Is the CCSD density matrix that of any state? 1H-tetrazole (CH₂N₄) with C–H1 at 2.1 Å, (8e, 7o)

The model geometry is planar Cs, with these bond lengths in Å: C–N1 1.30; C–N4 1.35; N1–N2 1.33; N2–N3 1.26; N3–N4 1.34; C–H1 1.07; N4–H2 1.01. Angles: N1–C–N4 108°, N3–N4–C 107°, H1–C–N4 125°, H2–N4–C 131°. From there C–H1 is set to 2.1 Å, the pieces moving rigidly. H is the Coulomb Hamiltonian of 8 electrons in the 7 natural orbitals of a ¹A′ CASSCF/6-31G solution, with 14 inner orbitals (14 a′) kept full. This finite model is defined by its integrals in double precision, and its lower bounds say nothing about the continuum.

Orbitals (Cs labels; main atomic weights):
1 (a″): π(N3–N4, C–N4); N4 2p 76%, N3 2p 14%
2 (a″): π(C–N1, N1–N2); N1 2p 48%, N2 2p 34%
3 (a″): π(C–N1, N2–N3); N3 2p 40%, C 2p 27%, N2 2p 21%
4 (a′): σ(C–H1); H1 1s 46%, C 2p 36%
5 (a′): σ*(C–H1); H1 1s 54%, C 2p 28%
6 (a″): π*(N–N, C–N); N3 2p 40%, N2 2p 27%, N4 2p 17%
7 (a″): π*(C–N1, N1–N2); N1 2p 41%, C 2p 35%

The determinant Φ with occupations |2222000⟩ lies at −256.3821 hartree. E is H's lowest singlet eigenvalue, in millihartree (mEh) from there, and −E will be called the correlation energy. Which positivity conditions do the CCSD moments break, and does that take the CCSD energy below E?

Energy bounds are rounded outwards (lower ones down, upper ones up), and the Hartree–Fock, MP2, CCSD and CCSD(T) energies towards E. The bounds' gaps, and the percentages that follow, come from the printed numbers.

⟨H⟩ is linear in the one- and two-electron density matrices (the moments), so its minimum under conditions that every state obeys is a lower bound, here certified in interval arithmetic. The minimizing moments are called the optimum. With annihilators a, occupations n = a†a and their total N, ⟨B†B⟩ ≥ 0 for any linear combination B of monomials aa (D), a†a† (Q) or a†a (G). For aaa (T1) or a†aa (T2), the three-electron terms cancel in ⟨B†B + BB†⟩ ≥ 0. The moments are spin-invariant, and obey the sum rules ⟨X(N − 8)⟩ = ⟨XS_z⟩ = 0 for X = 1 or a†a.

Full CI (260 ¹A′ functions) gives a state Ψ with the leading weights |2222000⟩ 0.792, |2220200⟩ 0.117, |2202020⟩ 0.021, |2112011⟩ 0.014, |2022002⟩ 0.012, |2202002⟩ 0.0046. Ψ proves E ≤ −146.795 and is numerically exact, so a lower bound's gap to that is its own slack. MP2, CCSD (iterated from the CISD amplitudes) and CCSD(T) are floating-point values for the same H, on the restricted Hartree–Fock solution that Φ relaxes to. Its HOMO–LUMO gap is 0.43 hartree. In mEh from Φ, it lies at −1.177, MP2 at −84.422, CCSD at −146.179 and CCSD(T) at −146.798.

The CCSD moments are symmetrized matrix elements between its left (Λ) and right states. They obey the sum rules and give its energy, but since the two states differ, squares need not be positive. Like the optima, they are uncertified. In this selection, n with no arrow counts both spins, and S is an orbital's spin.
rounded mean of | Ψ | CCSD | DQG+T1+T2 | DQG
n₁ | 1.987 | 1.987 | 1.986 | 1.974
n₂ | 1.938 | 1.938 | 1.937 | 1.918
n₃ | 1.901 | 1.902 | 1.900 | 1.881
n₄ | 1.733 | 1.730 | 1.732 | 1.733
n₅ | 0.267 | 0.270 | 0.268 | 0.297
n₆ | 0.096 | 0.095 | 0.097 | 0.107
n₇ | 0.079 | 0.078 | 0.080 | 0.089
a†₅↑a†₅↓a₄↓a₄↑ | −0.332 | −0.333 | −0.331 | −0.325
a†₆↑a†₆↓a₃↓a₃↑ | −0.152 | −0.153 | −0.152 | −0.160
a†₇↑a†₇↓a₂↓a₂↑ | −0.116 | −0.116 | −0.116 | −0.149
S₂·S₃ | −0.014 | −0.014 | −0.014 | −0.008
S₂·S₆ | −0.009 | −0.010 | −0.009 | −0.008

An eigenvalue is the least value of a condition's mean square over B with coefficients of norm 1. For the CCSD moments:
condition | eigenvalue | its operator B
D | −0.00066 | 0.56 a₇↓a₅↑ − 0.56 a₇↑a₅↓ + 0.42 a₆↓a₅↑ − 0.42 a₆↑a₅↓ + …
Q | −0.00067 | 0.52 a†₃↑a†₄↓ − 0.52 a†₃↓a†₄↑ − 0.45 a†₂↑a†₄↓ + 0.45 a†₂↓a†₄↑ − 0.15 a†₁↑a†₄↓ + …
G | −0.0014 | 0.43 a†₄↑a₅↑ + 0.43 a†₄↓a₅↓ − 0.34 a†₃↑a₆↑ − 0.34 a†₃↓a₆↓ − 0.31 a†₃↑a₇↑ + …
T1 | −0.00045 | 0.61 a₆↑a₅↓a₁↑ − 0.61 a₆↓a₅↑a₁↑ − 0.29 a₇↓a₅↑a₁↑ + 0.26 a₇↑a₅↓a₁↑ − 0.17 a₇↑a₅↓a₃↑ + …
T2 | −0.0038 | 0.50 n₅↑a₄↑ + 0.49 n₅↓a₄↑ − 0.48 a†₄↓a₅↓a₅↑ − 0.39 n₄↓a₄↑ + 0.14 n₆↓a₄↑ + …

CCSD violates D, for example on orbitals 4 [σ(C–H1)] and 5 [σ*(C–H1)]. Take B₁ = a₄↓a₄↑ and B₂ = a₅↓a₅↑.
rounded mean of | Ψ | CCSD
B₁†B₁ = n₄↑n₄↓ | 0.86096 | 0.85946
B₂†B₂ = n₅↑n₅↓ | 0.12832 | 0.12904
B₁†B₂ = a†₄↑a†₄↓a₅↓a₅↑ | −0.33221 | −0.33343
In the last column the cross term's size exceeds the Cauchy–Schwarz limit √(0.85946×0.12904) = 0.33302. For B = 5B₁ + 13B₂, ⟨B†B⟩ = 25×0.85946 + 169×0.12904 − 130×0.33343 = −0.05164, against 0.02278 in Ψ.

CCSD violates Q, for example on orbitals 4 [σ(C–H1)] and 5 [σ*(C–H1)]. Take B₁ = a†₅↑a†₅↓ and B₂ = a†₄↑a†₄↓.
rounded mean of | Ψ | CCSD
B₁†B₁ = (1−n₅↑)(1−n₅↓) = 1 − n₅↑ − n₅↓ + n₅↑n₅↓ | 0.86098 | 0.85948
B₂†B₂ = (1−n₄↑)(1−n₄↓) = 1 − n₄↑ − n₄↓ + n₄↑n₄↓ | 0.12834 | 0.12907
B₁†B₂ = a₅↓a₅↑a†₄↑a†₄↓ = a†₄↑a†₄↓a₅↓a₅↑ | −0.33221 | −0.33343
In the last column the cross term's size exceeds the Cauchy–Schwarz limit √(0.85948×0.12907) = 0.33307. For B = 5B₁ + 13B₂, ⟨B†B⟩ = 25×0.85948 + 169×0.12907 − 130×0.33343 = −0.04607, against 0.02666 in Ψ.

CCSD violates G, for example on orbitals 2 [π(C–N1, N1–N2)], 4 [σ(C–H1)], 5 [σ*(C–H1)] and 7 [π*(C–N1, N1–N2)]. Take B₁ = a†₇↑a₄↑, B₂ = a†₇↓a₄↓ and B₃ = a†₂↑a₅↑.
rounded mean of | Ψ | CCSD
B₁†B₁ = n₄↑(1−n₇↑) = n₄↑ − n₄↑n₇↑ | 0.83399 | 0.82868
B₂†B₂ = n₄↓(1−n₇↓) = n₄↓ − n₄↓n₇↓ | 0.83399 | 0.82868
B₃†B₃ = (1−n₂↑)n₅↑ = n₅↑ − n₂↑n₅↑ | 0.00490 | 0.00098
B₁†B₂ = a†₄↑a₇↑a†₇↓a₄↓ = −a†₄↑a†₇↓a₇↑a₄↓ | 0.00059 | 0.00090
B₁†B₃ = a†₄↑a₇↑a†₂↑a₅↑ = a†₂↑a†₄↑a₇↑a₅↑ | 0.00813 | 0.01066
B₂†B₃ = a†₄↓a₇↓a†₂↑a₅↑ = a†₂↑a†₄↓a₇↓a₅↑ | 0.02427 | 0.02844
For B = B₁ + 2B₂ − 52B₃, the last column gives ⟨B†B⟩ = 0.82868 + 4×0.82868 + 2704×0.00098 + 4×0.00090 − 104×0.01066 − 208×0.02844 = −0.22724, against 11.52823 in Ψ.

CCSD violates T1, for example on orbitals 1 [π(N3–N4, C–N4)], 2 [π(C–N1, N1–N2)], 3 [π(C–N1, N2–N3)], 6 [π*(N–N, C–N)] and 7 [π*(C–N1, N1–N2)]. Take B₁ = a₃↑a₂↑a₁↑, B₂ = a₇↑a₆↑a₃↑ and B₃ = a₇↑a₆↑a₁↑ (braces are anticommutators).
rounded mean of | Ψ | CCSD
{B₁†, B₁} = n₁↑n₂↑n₃↑ + (1−n₁↑)(1−n₂↑)(1−n₃↑) = 1 − n₁↑ − n₂↑ − n₃↑ + n₁↑n₂↑ + n₁↑n₃↑ + n₂↑n₃↑ | 0.91688 | 0.91609
{B₂†, B₂} = n₃↑n₆↑n₇↑ + (1−n₃↑)(1−n₆↑)(1−n₇↑) | 0.00217 | 0.00237
{B₃†, B₃} = n₁↑n₆↑n₇↑ + (1−n₁↑)(1−n₆↑)(1−n₇↑) | 0.00331 | 0.00198
{B₁†, B₂} = [n₃↑ + (1−n₃↑)]a†₁↑a†₂↑a₇↑a₆↑ = a†₁↑a†₂↑a₇↑a₆↑ | 0.00412 | 0.00413
{B₁†, B₃} = [n₁↑ + (1−n₁↑)]a†₂↑a†₃↑a₇↑a₆↑ = a†₂↑a†₃↑a₇↑a₆↑ | 0.04086 | 0.04114
{B₂†, B₃} = [n₆↑n₇↑ − (1−n₆↑)(1−n₇↑)]a†₃↑a₁↑ = −(1 − n₆↑ − n₇↑)a†₃↑a₁↑ | −0.00043 | −0.00051
For B = B₁ − 6B₂ − 20B₃, the last column gives ⟨B†B + BB†⟩ = 0.91609 + 36×0.00237 + 400×0.00198 − 12×0.00413 − 40×0.04114 − 240×0.00051 = −0.02415, against 0.53196 in Ψ.

The lower bounds L are:
conditions | L | gap over −E | seconds
DQ | −469.218 | 220% | 0.2
DQG | −161.037 | 9.7% | 0.3
DQG+T1 | −150.500 | 2.5% | 0.6
DQG+T1+T2 | −147.243 | 0.31% | 2.8
Each comes with an identity ⟨H⟩ − L = a sum of squares, which holds for any moments that obey the sum rules. Split by condition, the certificates found give, in mEh:
certificate | moments | D | Q | G | T1 | T2 | rounding | ⟨H⟩ − L
DQ | Ψ | 70.875 | 251.548 | – | – | – | 0.000 | 322.423
DQ | CCSD | 71.568 | 251.472 | – | – | – | −0.001 | 323.039
DQG | Ψ | 2.471 | 3.059 | 8.711 | – | – | 0.001 | 14.242
DQG | CCSD | 2.309 | 2.900 | 9.649 | – | – | 0.000 | 14.858
DQG+T1 | Ψ | 0.001 | 0.453 | 1.321 | 1.928 | – | 0.002 | 3.705
DQG+T1 | CCSD | 0.001 | 0.277 | 2.056 | 1.987 | – | 0.000 | 4.321
DQG+T1+T2 | Ψ | 0.006 | 0.025 | 0.086 | 0.025 | 0.305 | 0.001 | 0.448
DQG+T1+T2 | CCSD | −0.008 | 0.035 | 0.249 | 0.037 | 0.751 | 0.000 | 1.064

CCSD is at least 0.616 mEh above E (about 0.42% of −E), although no state has its moments. CCSD(T) lies within the last pair of printed bounds, which do not say on which side of E it is. MP2 is at least 62.373 mEh above E (about 42% of −E).